The magnetization curve of the spin-½ Heisenberg twisted AB₂ chain

Each cell n ∈ ℤ has spins aₙ, bₙ and cₙ of length ½ (ħ = 1), and

H = H₀ − h Sᶻ_total, with H₀ = Σₙ [aₙ·bₙ + cₙ·aₙ₊₁ − 0.25 (aₙ·cₙ + bₙ·aₙ₊₁)].

Bound M, the ground state's Sᶻ per cell, for h ≥ 0.

Bounds on energies, M and h are rounded outwards (lower ones down, upper ones up). Widths come from the printed bounds.

Let e(h) be the ground-state energy per cell. At h = 1.2, the translates of

K = 0.5 a₁·b₁ + 0.5 a₂·b₂ + c₁·a₂ − 0.25 a₁·c₁ − 0.25 b₁·a₂ − 0.25 aᶻ₁ − 0.95 aᶻ₂ − 0.75 bᶻ₁ − 0.45 bᶻ₂ − 1.2 cᶻ₁

add up to H. The lowest sectors of K begin at −1.056 for total Sᶻ = −½ (10 states), −1.6134 for ½ (10), −1.594 for 3/2 (5) and −1.425 for 5/2 (1). So e(1.2) ≥ −1.614.

Below, L ≤ e comes in the same way from clusters of up to ten spins, with the best added operator that cancels between translates. These are separate certificates, which are not printed, and L(1.2) = −1.59367 improves on the bound from K. A matrix-product state with ⟨H₀⟩ ≤ ε and magnetization m (both rounded safely) gives e ≤ U = ε − hm, rounded up. Reversing all spins shows that M ≥ 0 for h > 0. A ground state at h is a trial state at h′, so (h′ − h)M ≤ U(h) − L(h′), and the best h′ on each side gives the last column. A cluster certificate proves M = 1.5 for h > 1.467.

h | ε | m | U | L | proved M
0 | −1.0607 | 0 | −1.0607 | −1.0672 | within ±0.17
0.2 | −0.99347 | 0.5 | −1.09347 | −1.09369 | 0.13 to 0.51
0.4 | −0.99347 | 0.5 | −1.19347 | −1.19367 | 0.4989 to 0.5003
0.6 | −0.99347 | 0.5 | −1.29347 | −1.29366 | 0.49945 to 0.50034
0.8 | −0.99347 | 0.5 | −1.39347 | −1.39365 | 0.49963 to 0.50050
1 | −0.99347 | 0.5 | −1.49347 | −1.49365 | 0.4997 to 0.5010
1.2 | −0.99347 | 0.5 | −1.59347 | −1.59367 | 0.49 to 0.77
1.4 | −0.1977 | 1.1025 | −1.7412 | −1.7457 | 0.73 to 1.42
1.6 | 0.375 | 1.5 | −2.025 | −2.025 | 1.5

The trial energy −0.99347 − 0.5h exceeds L(0.2) by at most 0.00022 and L(1.2) by at most 0.0002, so 0.5 − 0.00022/(h − 0.2) ≤ M ≤ 0.5 + 0.0002/(1.2 − h) in between. For 0.45 ≤ h ≤ 0.95, this keeps M within 0.4991 to 0.5008, where 1/2 is 1/3 of saturation. The trial state at h = 0.2 has, averaged over n, ⟨aᶻₙ⟩ = −0.105, ⟨bᶻₙ⟩ = 0.302, ⟨cᶻₙ⟩ = 0.302, ⟨aₙ·bₙ⟩ = −0.490, ⟨cₙ·aₙ₊₁⟩ = −0.490, ⟨aₙ·cₙ⟩ = 0.027 and ⟨bₙ·aₙ₊₁⟩ = 0.027.

At h = 0.8, the rows 0.2 and 1.2 give (−1.09369 + 1.39347)/0.6 ≤ M ≤ (−1.39347 + 1.59367)/0.4. That interval depends on the cluster (a run of sites in the order a₁, b₁, c₁, a₂, …) as follows. The row a₁…b₂ beats the −1.614 of K on the same cluster, because K has only simple weights and no other added operator.

best of up to three clusters of each length, by the sum of both L | L(0.2) | L(1.2) | M(0.8) | width, as a part of saturation | time
a₁…a₂ | −1.525 | −1.655 | 0 to 0.66 | 44% | 0.04 s
a₁…b₂ | −1.126 | −1.605 | 0.445 to 0.529 | 5.6% | 0.07 s
a₁…c₂ | −1.1016 | −1.6027 | 0.486 to 0.524 | 2.5% | 0.1 s
b₁…b₃ | −1.0963 | −1.5954 | 0.4952 to 0.5049 | 0.65% | 0.2 s
a₁…b₃ | −1.0948 | −1.59439 | 0.4977 to 0.5023 | 0.31% | 0.4 s
a₁…c₃ | −1.09438 | −1.59438 | 0.4984 to 0.5023 | 0.26% | 1 s
first table (up to 10 spins) | −1.09369 | −1.59367 | 0.49963 to 0.50050 | 0.058% | 11 s

The rounded table can't prove an exactly flat plateau, but it limits how wide one can be. A state of magnetization M has ⟨H₀⟩ ≥ L + hM for every row of the first table. To be a ground state it must lie at or below every trial energy, which is possible only between the fields listed here for chosen values of M.

M | ⟨H₀⟩ ≥ | lowest h | highest h
0 | −1.0672 | 0 | (−0.99347 + 1.0672)/0.5 ≤ 0.15
1/2 | −0.99365 | (−0.99365 + 1.0607)/0.5 ≥ 0.13 | (−0.1977 + 0.99365)/(1.1025 − 0.5) ≤ 1.33
1 | −0.3457 | (−0.3457 + 0.99347)/(1 − 0.5) ≥ 1.29 | (0.375 + 0.3457)/(1.5 − 1) ≤ 1.45